Cluster expansion of a lattice gas on the hcp lattice: how to share the energy among clusters

The infinite hcp lattice consists of the integer points (x, y, z) with x − y ≡ 0 mod 3 for even z and x − y ≡ 1 mod 3 for odd z, with metric R² = x² + xy + y² + 2z². Each site has an occupation n = 0 or 1, and H = Σ V nᵢnⱼ + Σ W nᵢnⱼnₖ + Σ Y nᵢnⱼnₖnₗ − Σ μ nᵢ, counting each pair once, with couplings labelled by symmetry class. W₁ acts on every image of the equilateral triangle (0,0,0), (1,1,0), (−1,2,0) (1 per site). W₂ acts on every image of the equilateral triangle (0,0,0), (1,1,0), (1,0,1) (6 per site). W₃ acts on every image of the right triangle (0,0,0), (1,1,0), (0,2,1) (12 per site). Y acts on every image of the regular tetrahedron (2,−1,0), (0,0,0), (1,1,0), (1,0,1) (2 per site).

class | R² | example | pairs per site
1 | 3 | (0,0,0) to (1,1,0), Δz = 0 | 3
1′ | 3 | (0,0,0) to (1,0,1), Δz = ±1 | 3
4 | 9 | (0,0,0) to (2,1,1), Δz = ±1 | 6

Bound the ground-state energy per site, E₀, for (V₁, V₁′, V₄, W₁, W₂, W₃, Y, μ) = (5, 4, 1, 1, −1, 1, −1, 33), (6, 3, 2, −2, −2, 1, −2, 39) and (12, 12, 2, −2, −6, −2, 6, 39).

Lower bounds given as decimals are rounded down. Gaps come from the printed bounds.

With spatial averages θ = ⟨n⟩, P = ⟨nᵢnⱼ⟩, T = ⟨nᵢnⱼnₖ⟩ and U = ⟨nᵢnⱼnₖnₗ⟩, the energy per site is E = 3V₁P₁ + 3V₁′P₁′ + 6V₄P₄ + W₁T₁ + 6W₂T₂ + 12W₃T₃ + 2YU − μθ. If a cluster's energy ε averages to E over its symmetry images, then E₀ ≥ min ε. Equal shares divide each coefficient by the number of such terms in the cluster. Optimized shares, from a linear program, move weight between terms that are congruent under the lattice's symmetries. Consistent marginals also allow differences of congruent products that are not in H, which average to zero too. Every bound is checked exactly on all states. The clusters need not be nested, and a site's letter also stands for its value.

sites | cluster | terms in θ, P₁, P₁′, P₄, T₁, T₂, T₃, U | states up to symmetry
7 | a (0,0,0), b (1,1,0), c (−1,2,0), d (0,3,0), e (1,0,1), f (−1,1,1), g (0,2,1) | 7, 8, 7, 2, 2, 8, 12, 1 | 80
10 | a (0,0,0), b (1,1,0), c (−1,2,0), d (0,−1,1), e (1,0,1), f (−1,1,1), g (0,2,1), k (0,0,2), l (1,1,2), m (−1,2,2) | 10, 11, 14, 4, 3, 16, 24, 2 | 336
13 | a (1,0,−1), b (2,1,−1), c (0,2,−1), d (2,−1,0), e (0,0,0), f (3,0,0), g (1,1,0), k (−1,2,0), l (2,2,0), m (0,3,0), o (1,0,1), p (2,1,1), r (0,2,1) | 13, 18, 18, 12, 3, 24, 36, 8 | 872

For (5, 4, 1, 1, −1, 1, −1, 33), take particles only where 2x + 3z ≡ 0, 1, 5 mod 6 (6-site cell, space group Amm2). Its moments (θ, P₁, P₁′, P₄, T₁, T₂, T₃, U) are (1/2, 1/6, 2/9, 2/9, 0, 1/18, 1/18, 0), so E₀ ≤ −29/3. The table gives a lowest state of each cluster under equal shares, and its lower bounds. Gaps, in brackets, are relative to the ordering energy (a uniformly random configuration’s energy minus this one’s), −15/2 + 29/3 = 13/6. An entry “same” repeats the bound to its left.

sites | lowest state | equal | optimized | marginals
7 | 1001001 | −87/7 (127%) | −427/44 (1.7%) | −29/3
10 | 1001110100 | −11.517 (85%) | −427/44 (1.7%) | −29/3
13 | 0111100001011 | −293/26 (74%) | −29/3 | same

So E₀ = −29/3. On 7 sites equal shares pick 1001001, which, averaged over the cluster's symmetries, gives ⟨ae⟩ = 0 but ⟨dg⟩ = 1, although these are congruent.

For (6, 3, 2, −2, −2, 1, −2, 39), take vacancies only where 2x − 4y + 7z ≡ 0, 1, 2, 3, 6, 11 mod 14 (14-site cell, space group P6₃/m). Its moments are (4/7, 2/7, 3/7, 3/14, 0, 2/7, 1/7, 1/7), so E₀ ≤ −13. Gaps, in brackets, are relative to the ordering energy, −41/4 + 13 = 11/4.

sites | lowest state | equal | optimized | marginals
7 | 1111001 | −81/4 (264%) | −197/15 (4.8%) | −249/19 (3.8%)
10 | 1001110100 | −1481/77 (227%) | −197/15 (4.8%) | −249/19 (3.8%)
13 | 1110001000111 | −16 (109%) | −274/21 (1.7%) | −13

So E₀ = −13. On 7 sites equal shares pick 1111001, which gives ⟨bd⟩ = 1 but ⟨eg⟩ = 0.

For (12, 12, 2, −2, −6, −2, 6, 39), take particles only at (−2,−2,0), (1,−2,0), (2,−1,0), (0,0,0), (3,0,0), (−2,1,0), (4,1,0), (5,2,0), (0,3,0), (3,3,0), (2,5,0), (5,5,0), (2,−2,1), (5,−2,1), (0,−1,1), (−2,0,1), (1,0,1), (2,1,1), (5,1,1), (3,2,1), (−2,3,1), (4,3,1), (0,5,1), (3,5,1), with periods (0,0,2), (9,0,0), (0,9,0) (54-site cell, space group P6₃/mcm). Its moments are (4/9, 4/27, 5/27, 4/27, 2/27, 2/27, 4/27, 0), so E₀ ≤ −268/27. Gaps, in brackets, are relative to the ordering energy, −11/2 + 268/27 = 239/54.

sites | lowest state | equal | optimized | marginals
7 | 1110111 | −200/7 (421%) | −74/7 (15%) | −172/17 (4.3%)
10 | 1110111111 | −27.789 (404%) | −74/7 (15%) | −172/17 (4.3%)
13 | 0110101011011 | −13 (69%) | −229/23 (0.69%) | same

So −229/23 ≤ E₀ ≤ −268/27. On 7 sites equal shares pick 1110111, which gives ⟨bdg⟩ = 0 but ⟨beg⟩ = 1. On 7 sites optimized shares still allow 0011100 (2/7), 0110110 (1/7), 1000001 (1/7), 1011101 (2/7) and 1110111 (1/7), which give ⟨bde⟩ = 0 but ⟨deg⟩ = 1/7.

The linear programs for the two largest clusters took 0.2 s on 10 sites and 0.3 s on 13 sites.